Sobolev's inequality for an ellipsoidal well

A particle in three dimensions has H = −∇² − λv (ħ²/2m = 1), with v = 1/(s + 1)⁶ and s² = x² + 4y² + 2yz + z². Enclose the coupling λ* above which it binds.

Bounds are rounded outwards (lower ones down, upper ones up). Their gap and ratio come from the rounded numbers as printed.

Sobolev's inequality ∫|∇ψ|² ≥ 3(π/2)^(4/3)‖ψ‖₆² and Hölder's exclude binding while λ(∫v^(3/2))^(2/3) ≤ 3(π/2)^(4/3). The form s² has the matrix [[1, 0, 0], [0, 4, 1], [0, 1, 1]], with determinant 3 and trace 6. As ∫s²v^(3/2) ds = 1/168, ∫v^(3/2) = 4π·(1/168)/√3 = √3·π/126, and λ* ≥ 3(1323π²/4)^(1/3) > 44.50.

For a trial function f(s), cut off far out, |∇s|² averages to a third of the trace. Here f = 1/(s + 1) has ∫s²f′² ds = 1/3 and ∫s²vf² ds = 1/105, so λ* ≤ 2·(1/3)/(1/105) = 70.

So 44.50 ≤ λ* ≤ 70.00, a gap of 36% of the upper bound. The bounds' ratio is 1.57, of which a factor 1.39 is the arithmetic over the geometric mean of the matrix's eigenvalues.